Four particles with a power-law potential in one dimension: the lowest level of each permutation symmetry

Four particles of equal mass move in the one-dimensional continuum at zero total momentum, with H = Σpᵢ²/2m + Σv(rᵢⱼ) over 6 pairs and v(r) = r³. Units are ħ = m = 1. Functions of their positions are sorted by Young diagrams, from the symmetric [4] to the antisymmetric [1,1,1,1]. Bound the bottom E of the spectrum for each diagram. Which orderings follow?

Bounds and ranges are rounded outwards (lower ends down, upper ends up). Gaps come from the printed numbers.

Pairs. At zero total momentum H is the sum over pairs of ap² + v with a = 2/4 (Hall–Post), so an even pair is above that operator's lowest even level, and an odd pair above its lowest odd one. These are at least 0.674 and 2.276. On average, even pairs outnumber odd ones by the diagram's content, Σ(column − row).
Stars. H is also half the sum, over each choice of a central particle, of the others moving independently around it in ap² + v with a = 1/3 (Lévy-Leblond). They must fill its levels as if each column of the diagram were one kind of fermion. Let Fₙ be the sum of the lowest n, and F′ₙ the same for particles that must vanish at the centre, which see each odd level twice. A column of length n then contributes [(4 − n)Fₙ + nF′ₙ₋₁]/2. The lowest states are at or above 0.529, 1.784, 3.295 and 4.925.
diagram | content | even, odd pairs | pairs: E ≥ | star sum | stars: E ≥
[4] | 6 | 6, 0 | 4.04 | 6 F₁ | 3.17
[3,1] | 2 | 4, 2 | 7.24 | F₂ + F′₁ + 3 F₁ | 5.68
[2,2] | 0 | 3, 3 | 8.85 | 2 F₂ + 2 F′₁ | 8.19
[2,1,1] | −2 | 2, 4 | 10.45 | 0.5 F₃ + 1.5 F′₂ + 1.5 F₁ | 8.94
[1,1,1,1] | −6 | 0, 6 | 13.65 | 2 F′₃ | 16.98
Stars beat pairs for [1,1,1,1].

Upper bounds come from one determinant for each column, a product that has exactly that symmetry because the columns fill nested sets of oscillator orbitals, the lowest being exp(−r²/2s). With Q quanta, their internal kinetic energy is (Q + 1.5)/2s, and their potential energy is a sum of Talmi integrals Iₖ, the means of v in the densities r²ᵏ exp(−r²/2s). As v is convex in r², any tangent α + λr² lies below it, and that solvable problem bounds E from the same side (envelope theory). The gap to the best lower bound is relative to the trial state's kinetic energy.
diagram | Q | ⟨V⟩ | s | E ≤ | envelope: E ≥ | gap
[4] | 0 | 6I₀ | 0.307 | 4.08 | 3.37 | 1.6%
[3,1] | 1 | 4I₀ + 2I₁ | 0.285 | 7.30 | 6.23 | 1.4%
[2,2] | 2 | (11/4)I₀ + (5/2)I₁ + (3/4)I₂ | 0.273 | 10.68 | 9.33 | 21%
[2,1,1] | 3 | (15/8)I₀ + (33/8)I₁ − (15/8)I₂ + (15/8)I₃ | 0.26 | 14.45 | 12.62 | 21%
[1,1,1,1] | 6 | (475/64)I₁ − (159/16)I₂ + (465/32)I₃ − (175/16)I₄ + (315/64)I₅ | 0.239 | 26.17 | 23.29 | 18%

What follows. The bounds order 10 of the 10 pairs of diagrams, through chains of these steps: [4] is below [3,1]; [3,1] is below [2,2]; [2,2] is below [2,1,1]; [2,1,1] is below [1,1,1,1]. The step from [4] to [3,1] costs between 3.16 and 3.26.